An infinite square sheet of S, with a cell of 4.1 bohr and model ions

The sheet has two perpendicular axes of 4.1 bohr, and each cell holds S at (0, 0, 0), given as two fractions of those axes and a height z in bohr. The atoms are clamped model ions, with Z = 6, r_c = 0.8 for S. They repel as point charges, and attract an electron by −Z[erf(2r/r_c + 2) + erf(2r/r_c − 2)]/2r. Electrons, N = 6 per cell, move in all of three-dimensional space with kinetic energy p²/2 and repulsion 1/r (atomic units). Bound the ground-state energy per cell, e, in the limit of large periodic supercells. Then do the same for a second geometry (triangular sheet), with N = 6. That sheet has two axes of 4.2 bohr at 120°, and each cell holds S at (0, 0, 0), given as two fractions of those axes and a height z in bohr.

Bounds are rounded outwards (lower ones down, upper ones up). Gaps, percentages and bounds on energy differences come from the printed numbers.

From below. Replace the repulsion by erf(r/s)/r with s = 1.3, which is smaller and has a positive Fourier transform. Its energy then lies above its tangent at any reference charge (Onsager). Neutralize each ion by Gaussian clouds ∝ exp(−r²/w²), with the charges 6 (w = 1.7). The electrons become independent, and a cloud of charge q adds q erf(r/√(w² + s²))/r to its ion's potential, which makes it short-ranged:

r | 0.4 | 0.8 | 2 | 4
S | 1.9 | −0.73 | −0.56 | −0.012

The constants per cell are −N/(s√π) = −2.604 for the electrons' self-energy, −7.431 for the clouds', and 0.629 from the leftover repulsions Σqq′ erfc(d/√(w² + w′² + s²))/d between sites at distance d. They come from these pairs, at unrounded d:

pair | d | number per cell | energy
S–S | 4.100 | 2 | 0.595
S–S | 5.798 | 2 | 0.034
others | – | – | 0.0002

Neumann walls can only lower the levels, so cut space at a centred slab of thickness 10. Outside it the potential exceeds −0.0013, and electrons that find no lower level are placed at that floor. Each screened ion's potential is negative from the walls on, so adding its mirror images lowers the potential inside and makes it periodic. Those bands are certified with 632 cosine and plane waves, where a Schur complement for the others costs 0.0031, and on 144 k-points, where concavity in k costs 0.024. With both allowances they sum to at least −2.055, and the occupied ones, with all but the farthest waves' part of that complement, are:

band | parity | near k = 0 | sampled range | electrons | energy
1 | even in z | −0.812 | −0.812 to −0.392 | 2 | −1.289
2 | even in z | 0.034 | −0.418 to 0.054 | 1.78 | −0.460
3 | odd in z | −0.263 | −0.263 to 0.099 | 1.67 | −0.226
4 | even in z | 0.209 | −0.242 to 0.275 | 0.5 | −0.055
The floor takes the other 0.05 of the 6 electrons, with energy −7×10⁻⁵. The energies total −2.030. Concavity, the farthest waves and rounding take off another 0.025.

From above. Take Bloch orbitals that vanish on the walls (587 waves, periodic parts frozen around each of 49 k-points). Confining the electric field to the slab can only raise its energy (Thomson), which bounds the electrostatics by an Ewald sum over mirror images, whose cores only repel. The freezing damps exchange at separation r by no more than a factor 1 − (r/15)², and what lies beyond is negative and dropped.

trial state | kinetic | ions and Hartree ≤ | exchange ≤ | e ≤ | time
unpolarized | 3.639 | −11.128 | −1.957 | −9.44 | 4 s

The lower bound depends on the clouds as follows, each with its own s. The sums list the three constants in the order above, and gaps are relative to the trial state's exchange energy.

clouds | s | constants + bands | e ≥ | gap to −9.44, over 1.957 | time
points (w = 0) | 2.1 | −1.612 − 9.672 + 0.102 − 1.814 | −13.00 | 182% | 0.4 s
6 (w = 1.7) | 1.3 | −2.604 − 7.431 + 0.629 − 2.055 | −11.47 | 104% | 0.4 s

At fixed clouds, s trades two losses, measured here in the best trial state: the dropped repulsion erfc(r/s)/r, mirror images included, and the energy of the density's fluctuations about its mean.

s | dropped repulsion | fluctuations | constants + bands | e ≥
0.59 | 0.156 | 3.92 | −5.738 − 8.205 + 0.348 − 0.593 | −14.19
0.91 | 0.384 | 2.04 | −3.720 − 7.901 + 0.441 − 1.001 | −12.19
1.3 | 0.816 | 1.12 | −2.604 − 7.431 + 0.629 − 2.055 | −11.47
1.6 | 1.26 | 0.768 | −2.116 − 7.033 + 0.841 − 3.278 | −11.59
2 | 2.00 | 0.504 | −1.693 − 6.495 + 1.230 − 5.188 | −12.15

The walls can also be moved in. The spreads are the electrons' uncertified rms z.

slab | potential outside ≥ | e ≥ (Neumann) | spread | e ≤ (Dirichlet) | spread
6 | −0.11 | −11.64 | some at the floor | −9.21 | 1.10
8 | −0.014 | −11.49 | some at the floor | −9.41 | 1.21
10 | −0.0013 | −11.47 | some at the floor | −9.44 | 1.25

So −11.47 ≤ e ≤ −9.44, a gap of 0.338 per electron. Per cell it is 104% of the trial exchange energy and 22% of the upper bound's size. Narrowing the slab to 6 costs 0.17 below and 0.23 above, and there the proved floor outside, which is not sharp, limits the Fermi level. At s = 1.3 the two losses make up 40.2% and 55.2% of the gap, and the band sum's allowances 1.3%, which leaves 3.3% for the rest.

The second sheet. With s = 1.3 and the clouds 6 (w = 1.7), the pair terms include 0.765 from 3 S–S at 4.200 and 0.002 from 3 S–S at 7.275. In a slab of 10, the floor outside is −0.0014 and the bands fill to −0.00360:

band | parity | near k = 0 | sampled range | electrons | energy
1 | even in z | −0.881 | −0.881 to −0.472 | 2 | −1.365
2 | even in z | 0.019 | −0.476 to 0.066 | 1.56 | −0.449
3 | odd in z | −0.305 | −0.305 to 0.037 | 1.7 | −0.250
4 | even in z | 0.417 | −0.301 to 0.417 | 0.74 | −0.104
The energies total −2.168. Concavity, the farthest waves and rounding take off another 0.016.

trial state | kinetic | ions and Hartree ≤ | exchange ≤ | e ≤ | time
unpolarized | 3.722 | −11.124 | −1.965 | −9.36 | 6 s

clouds | s | constants + bands | e ≥ | gap to −9.36, over 1.965 | time
points (w = 0) | 2.1 | −1.612 − 9.672 + 0.120 − 1.924 | −13.09 | 190% | 0.4 s
6 (w = 1.7) | 1.3 | −2.604 − 7.431 + 0.767 − 2.184 | −11.46 | 107% | 0.4 s

s | dropped repulsion | fluctuations | constants + bands | e ≥
0.59 | 0.161 | 3.91 | −5.738 − 8.205 + 0.423 − 0.621 | −14.15
0.91 | 0.400 | 2.04 | −3.720 − 7.901 + 0.537 − 1.060 | −12.15
1.3 | 0.859 | 1.12 | −2.604 − 7.431 + 0.767 − 2.184 | −11.46
1.6 | 1.34 | 0.771 | −2.116 − 7.033 + 1.027 − 3.510 | −11.64
2 | 2.14 | 0.509 | −1.693 − 6.495 + 1.496 − 5.600 | −12.30

slab | potential outside ≥ | e ≥ (Neumann) | spread | e ≤ (Dirichlet) | spread
6 | −0.12 | −11.63 | some at the floor | −9.13 | 1.07
8 | −0.015 | −11.48 | some at the floor | −9.34 | 1.23
10 | −0.0014 | −11.46 | 1.23 | −9.36 | 1.28

So −11.46 ≤ e ≤ −9.36, a gap of 0.350 per electron. Per atom, the second energy minus the first lies between −2.02 and 2.11, though the upper bounds alone differ by 0.08.